Seven quantum particles joined as a network of 13 bonds: bounds from springs

Seven distinguishable particles of mass 1 move in the three-dimensional continuum at zero total momentum. They are bonded along 17, 25, 26, 27, 34, 35, 36, 45, 46, 47, 56, 57, 67, and H = Σpᵢ²/2mᵢ + Σ_bonds v(r), with ħ = 1. Bound the ground-state energy E for v = −1/r and v = r³.

Bounds are rounded outwards (lower ones down, upper ones up), and the constants in their formulas in the safe direction. Percentages come from the printed numbers.

If the kinetic energy is at least Σap², with each p conjugate to its bond, then E is at least the sum of the lowest levels e(a) of ap² + v. The naive split divides each particle's 1/2m equally among its bonds. Any springs kr²/2 on the bonds give a split that wastes nothing: if their ground state has ⟨r²⟩ = (3/2)D on a bond, then a = kD²/2 and p = Σₗ⟨rₗ·r⟩pₗ/⟨r²⟩ (optimized Hall–Post). In the tables D, a and e are rounded down in turn, and sums count each bond of a row. For k = 1 the normal modes' z = ω² solve (z − 6)(z⁵ − 20z⁴ + 150z³ − 516z² + 785z − 392) = 0, and are 0.942, 2.66, 4.23, 5.81, 6, 6.35, so Σω = ΣD ≈ 12.04.
bonds | naive a | D | a
17 | 1/2 + 1/10 = 3/5 | 1.286993 | 0.828175
25, 26 | 1/6 + 1/10 = 4/15 | 0.932161 | 0.434462
27 | 1/6 + 1/10 = 4/15 | 0.938874 | 0.440742
34 | 1/6 + 1/8 = 7/24 | 0.957430 | 0.458336
35, 36 | 1/6 + 1/10 = 4/15 | 0.931680 | 0.434013
45, 46 | 1/8 + 1/10 = 9/40 | 0.864259 | 0.373471
47 | 1/8 + 1/10 = 9/40 | 0.895645 | 0.401089
56 | 1/10 + 1/10 = 1/5 | 0.816496 | 0.333332
57, 67 | 1/10 + 1/10 = 1/5 | 0.844260 | 0.356387

For v = −1/r, scaling gives e(a) = −0.25/a. The best springs obey k ∝ 1/D^(3/2), solved by iteration (0.06 s) and rounded.
bond | naive e | e at k = 1 | tuned k | D | a | e
17 | −0.4167 | −0.3019 | 0.14 | 3.2045 | 0.7188 | −0.3479
25 (×2) | −0.9375 | −0.5755 | 0.74 | 1.0606 | 0.4162 | −0.6007
27 | −0.9375 | −0.5673 | 0.71 | 1.0925 | 0.4237 | −0.5901
34 | −0.8572 | −0.5455 | 0.7 | 1.1026 | 0.4255 | −0.5876
35 (×2) | −0.9375 | −0.5761 | 0.74 | 1.0617 | 0.4170 | −0.5996
45 (×2) | −1.1112 | −0.6694 | 0.9 | 0.9342 | 0.3927 | −0.6367
47 | −1.1112 | −0.6234 | 0.82 | 0.9938 | 0.4049 | −0.6175
56 | −1.2500 | −0.7501 | 1 | 0.8695 | 0.3780 | −0.6614
57 (×2) | −1.2500 | −0.7015 | 0.91 | 0.9256 | 0.3898 | −0.6414
Summing over bonds gives E ≥ −13.0450 (naive), −7.8332 (k = 1) and −7.7613 (tuned k). Parabolas α + 0.204 kr²/2 that touch v lie above it, so envelope theory gives Σα + (3/2)Σω ≤ −10.3510 + 15.2820 × √0.204, and E ≤ −3.4486. A Gaussian with variances sD has ⟨H⟩ ≤ 3.8205/s − 10.032/√s, so E ≤ −6.5855 at s = 0.58. Write it as exp(−ρ²/4s). Any function of this hyperradius ρ sees at most −0.84900∇² − 40.759/ρ in 18 dimensions, the operator that reproduces those terms, so E ≤ −6.7708.
Thus −7.7613 ≤ E ≤ −6.7708. Relative to the best upper bound, the three splits fall short by 93%, 16% and 15%, and the envelope misses by 49%. Tuning the springs closes 7% of the gap left at k = 1.

For v = r³, scaling gives e(a) ≥ 3.45056 a^(3/5). The best springs obey k ∝ √D, solved by iteration (0.06 s) and rounded.
bond | naive e | e at k = 1 | tuned k | D | a | e
17 | 2.539 | 3.08150 | 1 | 1.294883 | 0.838360 | 3.10418
25 (×2) | 1.561 | 2.09247 | 0.88 | 0.998574 | 0.438746 | 2.10483
27 | 1.561 | 2.11057 | 0.88 | 1.003779 | 0.443331 | 2.11800
34 | 1.647 | 2.16072 | 0.89 | 1.022055 | 0.464845 | 2.17908
35 (×2) | 1.561 | 2.09117 | 0.88 | 0.997063 | 0.437419 | 2.10101
45 (×2) | 1.409 | 1.91092 | 0.85 | 0.933507 | 0.370360 | 1.90135
47 | 1.409 | 1.99449 | 0.86 | 0.965036 | 0.400456 | 1.99261
56 | 1.313 | 1.78490 | 0.83 | 0.884747 | 0.324852 | 1.75752
57 (×2) | 1.313 | 1.85798 | 0.84 | 0.912333 | 0.349587 | 1.83663
Summing over bonds gives E ≥ 20.157 (naive), 27.03726 (k = 1) and 27.03903 (tuned k). Parabolas α + 3.14 kr²/2 that touch v lie below it, so envelope theory gives Σα + (3/2)Σω ≥ −5.008 + 16.926 × √3.14, and E ≥ 24.984. A Gaussian with variances sD has ⟨H⟩ ≤ 4.2316/s + 81.872 s^(3/2), so E ≤ 27.130 at s = 0.26. Functions of its hyperradius see at most −0.94036∇² + 1.0299 ρ³ in 18 dimensions, so E ≤ 27.108.
Thus 27.03903 ≤ E ≤ 27.108. Relative to the best upper bound, the three splits fall short by 26%, 0.26% and 0.25%, and the envelope misses by 7.8%. Tuning the springs closes 3% of the gap left at k = 1.